Stability against breakup of charges (−1, −1, −2, +2, +2) of masses (5, 5, 5, 1, 1) in a plane

Five point charges move in a continuous plane, with H = Σ pᵢ²/2mᵢ + Σᵢ<ⱼ qᵢqⱼ/rᵢⱼ and ħ = 1. Particles 1 to 5 have charges −1, −1, −2, +2, +2 and masses 5, 5, 5, 1, 1. E is the bottom of the spectrum, at zero total momentum, with identical particles symmetric in space. Labels such as 14 name groups of particles. Is there a bound state, and by how much?

All bounds are rounded outwards (lower ones down, upper ones up), with T rounded up. Percentages come from the printed numbers and, except the first trial function's, are rounded down.

By the HVZ theorem the continuum starts at the lowest breakup into two fragments. A trial energy proves binding only against lower bounds on those. A fragment with no attraction counts as 0, and a pair with attraction −g/r and ν = 1/mᵢ + 1/mⱼ has −2g²/ν. Triples are bounded below by a verified local energy (Barta) or by their pairs, and quadruples by a splitting into triples. Upper bounds come from Gaussians or from their own breakups. Rounded outwards:
14, 15, 24, 25: g = 2, ν = 1.2, energy [−6.667, −6.666]
34, 35: g = 4, ν = 1.2, energy [−26.667, −26.666]
124, 125: [−10.900, −10.842], at least 62% below its pair 14
134, 135, 234, 235: [−26.936, −26.733], at least 0.24% below its pair 34
145, 245: [−6.684, −6.666], not shown to be below its pair 14
345: [−29.919, −29.717], at least 11% below its pair 34
1234, 1235: [−27.384, −26.733]
1245: [−17.864, −13.333]
1345, 2345: [−46.102, −38.287]

The breakups, up to symmetry, are:
fragments | their charges | energy
1345 + 2 | +1, −1 | [−46.102, −38.287]
124 + 35 | 0, 0 | [−37.567, −37.508]
134 + 25 | −1, +1 | [−33.603, −33.399]
345 + 12 | +2, −2 | [−29.919, −29.717]
1234 + 5 | −2, +2 | [−27.384, −26.733]
1245 + 3 | +2, −2 | [−17.864, −13.333]
145 + 23 | +3, −3 | [−6.684, −6.666]
123 + 45 | −4, +4 | 0
The lowest is 1345 + 2. If the lowest breakup has oppositely charged fragments, their 1/r tail binds them. So it's enough to get below the breakups whose fragments aren't oppositely charged, which lie at or above −37.567 (124 + 35). The fragments 1345 + 2 already do, so the system is bound whatever a trial function gives.

A first trial function is exp(−Σ aᵢⱼrᵢⱼ²), with a₁₄ = a₁₅ = a₂₄ = a₂₅ = 1.4, a₃₄ = a₃₅ = 7.5 and the rest zero. Its kinetic energy is Σaν ≈ (4 × 1.4 × 1.2 + 2 × 7.5 × 1.2) ≈ 24.7. Each ⟨1/r⟩ is √(2π/Ω), where Ω is the pair's resistance in a network of conductances aᵢⱼ: Ω₁₂ = 0.7143, Ω₁₃ = Ω₂₃ = 0.4238, Ω₁₄ = Ω₁₅ = Ω₂₄ = Ω₂₅ = 0.4057, Ω₃₄ = Ω₃₅ = 0.1152, Ω₄₅ = 0.1942. The potential energy is 2.966 + 4 × 3.850 − 8 × 3.935 − 8 × 7.385 + 4 × 5.688 ≈ −49.4. The total, about −24.7, is 46% short of −46.102.

Sums of such Gaussians, symmetrized and with every aᵢⱼ locally optimized as a random search adds terms, under a growing cap on their widths, give in ball arithmetic the upper bounds U. Margins are relative, and rounded down.
Gaussians | U | margin below −46.102 | below −38.287 (no proof) | seconds
1 | −32.4 | −29.8% | −15.4% | 0.02
4 | −39.7 | −13.9% | 3.69% | 0.08
12 | −42.4 | −8.04% | 10.7% | 0.6
35 | −43.046 | −6.63% | 12.4% | 1.7
100 | −43.158 | −6.39% | 12.7% | 5.2
300 | −43.174 | −6.36% | 12.7% | 30

The system is bound, as argued above. But U doesn't get below −46.102, so no least binding energy is proved. A separate splitting of H into triples gives E ≥ −58.36, so the binding energy is at most 20.1.

In the last trial state (⟨1/r⟩ is rounded so as to raise the energy, and ⟨r⟩ is uncertified):
pairs | qᵢqⱼ | ⟨1/r⟩ | ⟨r⟩ | ⟨r⟩ of the pair alone
12 | +1 | 4.1061 | 0.356 | –
13, 23 | +2 | 4.8728 | 0.298 | –
14, 15, 24, 25 | −2 | 6.0046 | 0.301 | 0.300
34, 35 | −4 | 10.237 | 0.208 | 0.150
45 | +4 | 4.9986 | 0.310 | –
Its potential energy is thus V ≤ −86.341, and its kinetic energy is found to be T ≤ 8.3226/m₁ + 8.3226/m₂ + 29.669/m₃ + 16.956/m₄ + 16.956/m₅. For other masses the same state, best dilated, gives E ≤ −V²/(4T). That proves binding if it's below each breakup whose fragments don't have opposite charges, since a 1/r tail binds any that do. For a fragment of three or more, lighter particles keep the lower bound, and ones f times as heavy at worst multiply it by f. For example:
change | T | E ≤ | those breakups ≥ | verdict
m₁ × 0.8 | 43.591 | −42.75 | −37.57 (124 + 35) | bound
m₁ × 1.25 | 42.842 | −43.50 | −40.30 (124 + 35) | bound
m₃ × 0.8 | 44.659 | −41.73 | −36.50 (124 + 35) | bound
m₃ × 1.25 | 41.989 | −44.38 | −38.49 (124 + 35) | bound
m₄ × 0.8 | 47.414 | −39.30 | −37.57 (124 + 35) | bound
m₄ × 1.25 | 39.784 | −46.84 | −42.90 (125 + 34) | bound
m₁ and m₂ × 0.8 | 44.008 | −42.34 | −37.57 (124 + 35) | bound
m₁ and m₂ × 1.25 | 42.510 | −43.84 | −40.30 (124 + 35) | bound
m₄ and m₅ × 0.8 | 51.653 | −36.08 | −32.97 (124 + 35) | bound
m₄ and m₅ × 1.25 | 36.393 | −51.21 | −45.63 (124 + 35) | bound